Model of an ion on its first red and second blue sidebands with a Kerr term: bounds on ⟨a†a⟩

A doublet (σz = ±1, σ₊ = σ₋† = |↑⟩⟨↓|) couples to an untruncated oscillator a. In units of a's quantum,
H = a†a + 0.1σz + 0.05a†²a² + 0.4(aσ₊ + a†σ₋) + 0.2(a†²σ₊ + a²σ₋).
Enclose ⟨a†a⟩ in the lowest of the states that H connects to |0,↓⟩ (no quanta).

Bounds are rounded outwards (lower ones down, upper ones up), and pivots are rounded down. Widths come from the printed numbers.

aσ₊ annihilates |0,↓⟩, and a†²σ₊ and a†σ₋ alternately generate |0,↓⟩, |2,↑⟩, |3,↓⟩, |5,↑⟩, |6,↓⟩, …. In this chain d(n) = ⟨n|H|n⟩ and β(n) = ⟨n−1|H|n⟩², counting sites from 0.
|3j,↓⟩: d(2j) = 3j − 0.1 + 0.05(3j)(3j−1) = 0.45j² + 2.85j − 0.1, β(2j) = 0.16(3j).
|3j+2,↑⟩: d(2j+1) = (3j+2) + 0.1 + 0.05(3j+2)(3j+1) = 0.45j² + 3.45j + 2.2, β(2j+1) = 0.04(3j+2)(3j+1).
Thus d = −0.1, 2.2, 3.2, 6.1, 7.4, 10.9, 12.5, 16.6, … and β = 0, 0.08, 0.48, 0.8, 0.96, 2.24, 1.44, 4.4, ….

The lowest state is a trial state for H + εa†a, whose lowest level therefore obeys E(ε) ≤ E(0) + ε⟨a†a⟩. So E(0) is needed from above, and E(±ε) from below. The state ψ = (100, −13, 3) has Σψ² = 10178 and Σdψ² = −1000 + 371.8 + 28.8 = −599.4, and the links subtract 2(1300√0.08 + 39√0.48) ≥ 789.4, so ⟨H⟩ ≤ (−599.4 − 789.4)/10178 ≤ −0.1364. Its own value of a†a, (338 + 27)/10178 ≈ 0.0359, is no bound.

For ε = 0.05, d(2j) = 0.45j² + 3j − 0.1 and d(2j+1) = 0.45j² + 3.6j + 2.3. For any weight q > 0, a link can lower the energy by at most qψ(n)² + (β/q)ψ(n−1)², by a completed square. So H ≥ diag R, with R(n) = d(n) − q(n) − β(n+1)/q(n+1) and q(0) = 0. The weights q(2j) = 3j and q(2j+1) = 3j+2 give
R(2j) = 0.45j² + 3j − 0.1 − 3j − 0.04(3j+1) = 0.45j² − 0.12j − 0.14,
R(2j+1) = 0.45j² + 3.6j + 2.3 − (3j+2) − 0.16 = 0.45j² + 0.6j + 0.14.
Beyond site 3, R(n) ≥ R(4) = 1.42 ≥ x = −0.1351, so there the pivots of H − x, eliminated inwards by p(n) = d(n) − x − β(n+1)/p(n+1), are at least q(n). From q(4) = 6, rounding down:
p(3): 6.4851 − 0.96/6 → 6.3251
p(2): 3.4851 − 0.8/6.3251 → 3.3586
p(1): 2.4351 − 0.48/3.3586 → 2.2921
p(0): 0.0351 − 0.08/2.2921 → 0.0001
All are positive, so E(0.05) ≥ −0.1351.

For ε = −0.05, d(2j) = 0.45j² + 2.7j − 0.1 and d(2j+1) = 0.45j² + 3.3j + 2.1. The same q gives R(2j) = 0.45j² − 0.42j − 0.14 and R(2j+1) = 0.45j² + 0.3j − 0.06. Beyond site 3, R(n) ≥ R(4) = 0.82 ≥ x = −0.1386, and from q(4) = 6:
p(3): 5.9886 − 0.96/6 → 5.8286
p(2): 3.1886 − 0.8/5.8286 → 3.0513
p(1): 2.2386 − 0.48/3.0513 → 2.0812
p(0): 0.0386 − 0.08/2.0812 → 0.0001
So E(−0.05) ≥ −0.1386.

Hence ⟨a†a⟩ ≥ (−0.1351 + 0.1364)/0.05 = 0.026 and ⟨a†a⟩ ≤ (−0.1364 + 0.1386)/0.05 = 0.044. With more digits in the energies, and ⟨a†a⟩ ≈ 0.0353 as the scale:
last site kept | ε | lower | upper | width/⟨a†a⟩
1 | ±0.1 | 0.00 | 1.26 | 36
1 | ±0.01 | −0.22 | 0.29 | 14
1 | ±0.001 | −2.45 | 2.52 | 141
3 | ±0.1 | 0.0320 | 0.0393 | 0.21
3 | ±0.01 | 0.0346 | 0.0359 | 0.037
3 | ±0.001 | 0.0326 | 0.0379 | 0.15
5 | ±0.1 | 0.0320 | 0.0393 | 0.21
5 | ±0.01 | 0.03491 | 0.03564 | 0.021
5 | ±0.001 | 0.035232 | 0.035306 | 0.0021

The curvature −E″(0) ≈ 0.072 adds about 0.072|ε| to the width at small ε, while errors in the energies are divided by |ε|. From the row with last site 5 and ε = ±0.001, 0.035232 ≤ ⟨a†a⟩ ≤ 0.035306.